One electron on the bare nuclei of C₃H₆O₂ (SMILES CCOC=O)

The 11 nuclei of C₃H₆O₂ are fixed by this idealized Z-matrix, in bohr and degrees:
C1
C2 C1 2.85
O3 C2 2.7 C1 108
C4 O3 2.55 C2 114 C1 180
O5 C4 2.3 O3 127 C2 0
H6 C1 2.05 C2 111 O3 −60
H7 C1 2.05 C2 111 O3 180
H8 C1 2.05 C2 111 O3 60
H9 C2 2.05 C1 110 H6 60
H10 C2 2.05 C1 110 H6 180
H11 C4 2.1 O3 109 C2 180
One nonrelativistic electron in ℝ³ has H = −½Δ − Σ Zᵢ/rᵢ in atomic units. We enclose the deepest levels of this ion, C₃H₆O₂³⁹⁺.

Bounds are rounded outwards (lower ones down, upper ones up). Percentages come from the printed numbers.

Near a nucleus Z, the other 10 attract by Φ + U₁ + U₂ + …, where the multipole Uₗ has the angular mean square (Mₗrˡ)²/(2l+1), so M₁ is the field. Its 1s level should be near e = −Z²/2 − Φ. Distances are shown rounded, but all sums use them unrounded.
C1: Φ = 6/2.85 + 8/4.49 + 6/6.84 + 8/7.87 + 3×1/2.05 + 2×1/4.04 + 1/8.28 ≈ 7.860, so e ≈ −25.860. The fields, 0.74 from C2, 0.40 from O3, 0.24 from H6, 0.24 from H7 and 6 more, combine to M₁ = 1.20; M₂ = 0.261 and M₃ = 0.203.
C2: Φ = 6/2.85 + 8/2.7 + 6/4.40 + 8/5.07 + 3×1/4.06 + 2×1/2.05 + 1/6.21 ≈ 9.883, so e ≈ −27.883. The fields, 1.1 from O3, 0.74 from C1, 0.31 from O5, 0.31 from C4 and 6 more, combine to M₁ = 1.12; M₂ = 0.378 and M₃ = 0.269.
O3: Φ = 6/4.49 + 6/2.7 + 6/2.55 + 8/4.34 + 2×1/4.99 + 1/6.29 + 2×1/3.91 + 1/3.79 ≈ 9.089, so e ≈ −41.089. The fields, 0.92 from C4, 0.82 from C2, 0.42 from O5, 0.30 from C1 and 6 more, combine to M₁ = 1.36; M₂ = 0.533 and M₃ = 0.224.
C4: Φ = 6/6.84 + 6/4.40 + 8/2.55 + 8/2.3 + 2×1/7.39 + 1/8.42 + 2×1/4.93 + 1/2.1 ≈ 10.127, so e ≈ −28.127. The fields, 1.5 from O5, 1.2 from O3, 0.31 from C2, 0.23 from H11 and 6 more, combine to M₁ = 1.47; M₂ = 0.822 and M₃ = 0.426.
O5: Φ = 6/7.87 + 6/5.07 + 8/4.34 + 6/2.3 + 2×1/8.69 + 1/9.06 + 2×1/5.02 + 1/3.89 ≈ 7.393, so e ≈ −39.393. The fields, 1.1 from C4, 0.42 from O3, 0.23 from C2, 0.097 from C1 and 6 more, combine to M₁ = 1.87; M₂ = 0.574 and M₃ = 0.221.

Cutting space into disjoint balls and their exterior, with Neumann conditions, lowers every level. For a nucleus alone in a ball of radius d, the slopes of hydrogen's regular s and p solutions at Zd give floors, in units of Z²: O (d = 0.7) has its first two levels above −0.503×64 and −0.181×64; C (d = 0.9) has its first two levels above −0.504×36 and −0.183×36; H (d = 0.6) has no level under −2.557. In O3's ball the others attract by at most Σ Z/(distance − 0.7) ≈ 6/3.79 + 6/2 + 6/1.85 + 8/3.64 + 2×1/4.29 + 1/5.59 + 2×1/3.21 + 1/3.09, which rounds up to 11.7. The exterior's potential is harmonic, so it is lowest on some ball's surface. For each ball, here are that attraction, the floors under its first two levels, and the floor under the potential on its surface.
ball | others | first | second | surface
C1 | 10.9 | −29.1 | −17.5 | −17.6
C2 | 14.1 | −32.3 | −20.7 | −20.8
O3 | 11.7 | −43.9 | −23.3 | −23.2
C4 | 15.1 | −33.3 | −21.7 | −21.8
O5 | 9.4 | −41.6 | −21.0 | −20.9
H9 (the worst H) | 12.8 | −15.4 | – | −14.5
So at most 5 levels lie under ρ = −23.3, set by O3's second level, and the ground energy is at least −43.9, against −800 for the united atom.

With that count, Temple's lower bound lies about σ²/(−23.3 − e) under the energy of a trial function with variance σ². A plain 1s has σ² ≈ M₁²/Z² + 9M₂²/2Z⁴ + 45M₃²/Z⁶. The factor 1 + Σ Uₗ(1/(lZ²) + r/((l+1)Z)), over l ≤ L, cancels those multipoles and gains about 9M₁²/4Z⁴ + 15M₂²/2Z⁶ + 525M₃²/8Z⁸.
C1: σ² ≈ 1.20²/36 + 0.261²/288 + 0.203²/1037 ≈ 0.040, and with every remainder bounded it is at most 0.041, costing 0.041/2.56 = 0.016. Polarizing gains 0.0025 + 1.1×10⁻⁵ + 1.6×10⁻⁶, and leaves σ² ≤ 0.00053, 0.00013, 7.4×10⁻⁵ for L = 1, 2, 3.
C2: σ² ≈ 1.12²/36 + 0.378²/288 + 0.269²/1037 ≈ 0.035, and with every remainder bounded it is at most 0.036, costing 0.036/4.58 = 0.0079. Polarizing gains 0.0022 + 2.3×10⁻⁵ + 2.8×10⁻⁶, and leaves σ² ≤ 0.00078, 0.00016, 6.4×10⁻⁵ for L = 1, 2, 3.
O3: σ² ≈ 1.36²/64 + 0.533²/910 + 0.224²/5825 ≈ 0.029, and with every remainder bounded it is at most 0.030, costing 0.030/17.8 = 0.0017. Polarizing gains 0.0010 + 8.1×10⁻⁶ + 2.0×10⁻⁷, and leaves σ² ≤ 0.00033, 1.9×10⁻⁵, 8.2×10⁻⁶ for L = 1, 2, 3.
C4: σ² ≈ 1.47²/36 + 0.822²/288 + 0.426²/1037 ≈ 0.063, and with every remainder bounded it is at most 0.064, costing 0.064/4.83 = 0.013. Polarizing gains 0.0038 + 0.00011 + 7.1×10⁻⁶, and leaves σ² ≤ 0.0029, 0.00044, 0.00018 for L = 1, 2, 3.
O5: σ² ≈ 1.87²/64 + 0.574²/910 + 0.221²/5825 ≈ 0.055, and with every remainder bounded it is at most 0.055, costing 0.055/16.1 = 0.0034. Polarizing gains 0.0019 + 9.4×10⁻⁶ + 1.9×10⁻⁷, and leaves σ² ≤ 0.00053, 4.3×10⁻⁵, 3.1×10⁻⁵ for L = 1, 2, 3.

Lehmann's method treats the 5 functions together: if (H−λ)(H−ρ) is negative on the span of m of them, m levels lie between λ and ρ. Terms between sites are bounded by Cauchy–Schwarz. This and Ritz's upper bounds take 0.6 s of interval arithmetic. The table has each level's enclosure without polarization, its widths before rounding as L grows, and the best enclosure.
level | near | L=0 | widths at L=1, 2, 3 | best | width/Φ
1 | O3 | [−41.0907, −41.0890] | 2×10⁻⁵, 1×10⁻⁶, 4×10⁻⁷ | [−41.0900348, −41.0900343] | 6×10⁻⁶%
2 | O5 | [−39.3960, −39.3925] | 3×10⁻⁵, 2×10⁻⁶, 2×10⁻⁶ | [−39.394499, −39.394496] | 4×10⁻⁵%
3 | C4 | [−28.140, −28.126] | 0.0006, 9×10⁻⁵, 4×10⁻⁵ | [−28.13059, −28.13054] | 0.0005%
4 | C2 | [−27.8909, −27.8829] | 0.0002, 3×10⁻⁵, 1×10⁻⁵ | [−27.88520, −27.88518] | 0.0002%
5 | C1 | [−25.876, −25.859] | 0.0002, 5×10⁻⁵, 3×10⁻⁵ | [−25.86218, −25.86215] | 0.0004%

The O levels spread over at least 1.69, from O3 up to O5. The C levels spread over at least 2.26, from C4 up to C1. To more digits C4's e is in [−28.1266919, −28.1266918], so level 3 lies between 0.00384 and 0.00390 below it. The balls' −43.9 was 6.8% too low.